Borromean windows of AABC and its parts, in Morse wells

Particles move in the three-dimensional continuum at zero total momentum, with H = Σkᵢpᵢ² + gΣxᵢⱼ v(rᵢⱼ), p = −i∇ and v(r) = exp(−2r) − exp(−r). Here k = ħ²/2m is 1 for A, 1 for B and 1/5 for C, and x is 1 for AA, 1 for AB, 0.6 for AC and 0.6 for BC. Like particles are bosons. For AAB, AAC, ABC and AABC, numbered as written, bound the critical g above which H has negative spectrum. Which can be bound while none of their parts is?

Bounds are rounded outwards (lower ones down, upper ones up), which can only narrow a proved window. The table's ratios come from the printed bounds, and are also rounded outwards.

Counting nodes at zero energy shows that p² + gv first binds at g₀ ∈ [1.8283, 1.8284]. So a pair binds at g₀(kᵢ + kⱼ)/x, which is in [3.656, 3.657] for AA, [3.656, 3.657] for AB, [3.656, 3.657] for AC and [3.656, 3.657] for BC.
If the kinetic energy T is at least Σaᵢⱼpᵢⱼ², with each pᵢⱼ conjugate to rᵢⱼ, then H ≥ 0 for g ≤ g₀ min(a/x). The naive shares (kᵢ + kⱼ)/(number of bodies − 1) drop each pair's overall motion, and Hall and Post's (kᵢ + kⱼ)(mᵢ + mⱼ)/Σm do not. Better still, take a simplex with squared edges Dᵢⱼ, put (Dⱼₗ − Dᵢₗ)/2Dᵢⱼ of each spectator's pₗ into pᵢⱼ, match T whenever pᵢ = −pⱼ and the rest vanish, and tune D until a is nearly proportional to x. Shares and their equations are exact rationals, used unrounded, and decimals of a/x are rounded down. In the other direction, a trial state has negative energy above g = ⟨T⟩/⟨−Σxv⟩.

AAB. For AA and AB, the naive a/x = (1, 1) gives 1.828, and Hall and Post's (4/3, 4/3) gives 2.437. Edges D₁₂ = 1 and D₁₃ = 1 give p₁₂ = (p₁ − p₂)/2 and p₁₃ = (p₁ − p₃)/2. Matching needs
a₁₂ + (1/2) a₁₃ = 2
(1/4) a₁₂ + (5/4) a₁₃ = 2
so T = (4/3) p₁₂² + (4/3) (p₁₃² + p₂₃²). Now a/x ≥ (4/3, 4/3), and nothing binds up to 2.437. A Gaussian with ⟨r²⟩ ≈ (19.4, 19.4) has ⟨T⟩ ≤ 0.4632 and ⟨Σxv⟩ ≤ −0.1280, so its energy is negative from g = 3.619.

AAC. For AA and AC, the naive a/x = (1, 1) gives 1.828, and Hall and Post's (4/7, 12/7) gives only 1.044. Edges D₁₂ = 49 and D₁₃ = 37 give p₁₂ = (p₁ − p₂)/2 and p₁₃ = (p₁ − p₃)/2 − (6/37)p₂. Matching needs
a₁₂ + 0.8769 a₁₃ ≈ 2
(1/4) a₁₂ + 1.1141 a₁₃ ≈ 1.2
so T ≈ 1.314 p₁₂² + 0.7822 (p₁₃² + p₂₃²). Now a/x ≥ (1.314, 1.303), and nothing binds up to 2.382. A Gaussian with ⟨r²⟩ ≈ (22.8, 17.6) has ⟨T⟩ ≤ 0.3299 and ⟨Σxv⟩ ≤ −0.09273, so its energy is negative from g = 3.558.

ABC. For AB, AC and BC, the naive a/x = (1, 1, 1) gives 1.828, and Hall and Post's (4/7, 12/7, 12/7) gives only 1.044. Edges D₁₂ = 49, D₁₃ = 37 and D₂₃ = 37 give p₁₂ = (p₁ − p₂)/2, p₁₃ = (p₁ − p₃)/2 − (6/37)p₂ and p₂₃ = (p₂ − p₃)/2 − (6/37)p₁. Matching needs
a₁₂ + 0.4385 a₁₃ + 0.4385 a₂₃ ≈ 2
(1/4) a₁₂ + a₁₃ + 0.1141 a₂₃ ≈ 1.2
(1/4) a₁₂ + 0.1141 a₁₃ + a₂₃ ≈ 1.2
so T ≈ 1.314 p₁₂² + 0.7822 p₁₃² + 0.7822 p₂₃². Now a/x ≥ (1.314, 1.303, 1.303), and nothing binds up to 2.382. A Gaussian with ⟨r²⟩ ≈ (22.8, 17.6, 17.6) has ⟨T⟩ ≤ 0.3299 and ⟨Σxv⟩ ≤ −0.09274, so its energy is negative from g = 3.558.

AABC. For AA, AB, AC and BC, the naive a/x = (2/3, 2/3, 2/3, 2/3) gives 1.218, and Hall and Post's (1/2, 1/2, 3/2, 3/2) gives only 0.914. Edges D₁₂ = 27, D₁₃ = 27, D₁₄ = 20 and D₃₄ = 20 give p₁₂ = (p₁ − p₂)/2, p₁₃ = (p₁ − p₃)/2, p₁₄ = (p₁ − p₄)/2 − (7/40)(p₂ + p₃) and p₃₄ = (p₃ − p₄)/2 − (7/40)(p₁ + p₂). Matching needs
a₁₂ + (1/2) a₁₃ + (729/800) a₁₄ = 2
(1/4) a₁₂ + (5/4) a₁₃ + (729/1600) a₁₄ + (729/1600) a₃₄ = 2
(1/4) a₁₂ + (1/4) a₁₃ + (1769/1600) a₁₄ + (169/1600) a₃₄ = 6/5
(1/2) a₁₃ + (169/800) a₁₄ + a₃₄ = 6/5
so T = (1772/1815) p₁₂² + (1772/1815) (p₁₃² + p₂₃²) + (640/1089) (p₁₄² + p₂₄²) + (640/1089) p₃₄². Now a/x ≥ (0.9763, 0.9763, 0.9794, 0.9794), and nothing binds up to 1.784. A Gaussian with ⟨r²⟩ ≈ (21.9, 21.9, 16.7, 16.7) has ⟨T⟩ ≤ 0.5376 and ⟨Σxv⟩ ≤ −0.2020, so its energy is negative from g = 2.662.

Sums of correlated Gaussians (their number and time in brackets) give upper bounds. The last column is the critical g relative to the g at which one of the cluster's pairs first binds, so it is at most 1.
cluster | critical g ≥ | ≤, small basis | ≤, large basis | ratio
AAB | 2.437 | 2.932 (8, 0.2 s) | 2.915 (32, 3.0 s) | [0.666, 0.798]
AAC | 2.382 | 2.883 (8, 0.2 s) | 2.866 (32, 2.4 s) | [0.651, 0.784]
ABC | 2.382 | 2.906 (8, 0.2 s) | 2.866 (32, 1.5 s) | [0.651, 0.784]
AABC | 1.784 | 2.295 (10, 0.6 s) | 2.276 (48, 12 s) | [0.487, 0.623]
AAB is bound with no bound part for 2.915 < g ≤ 3.656. AAC is bound with no bound part for 2.866 < g ≤ 3.656. ABC is bound with no bound part for 2.866 < g ≤ 3.656. AABC is bound with no bound part for 2.276 < g ≤ 2.382.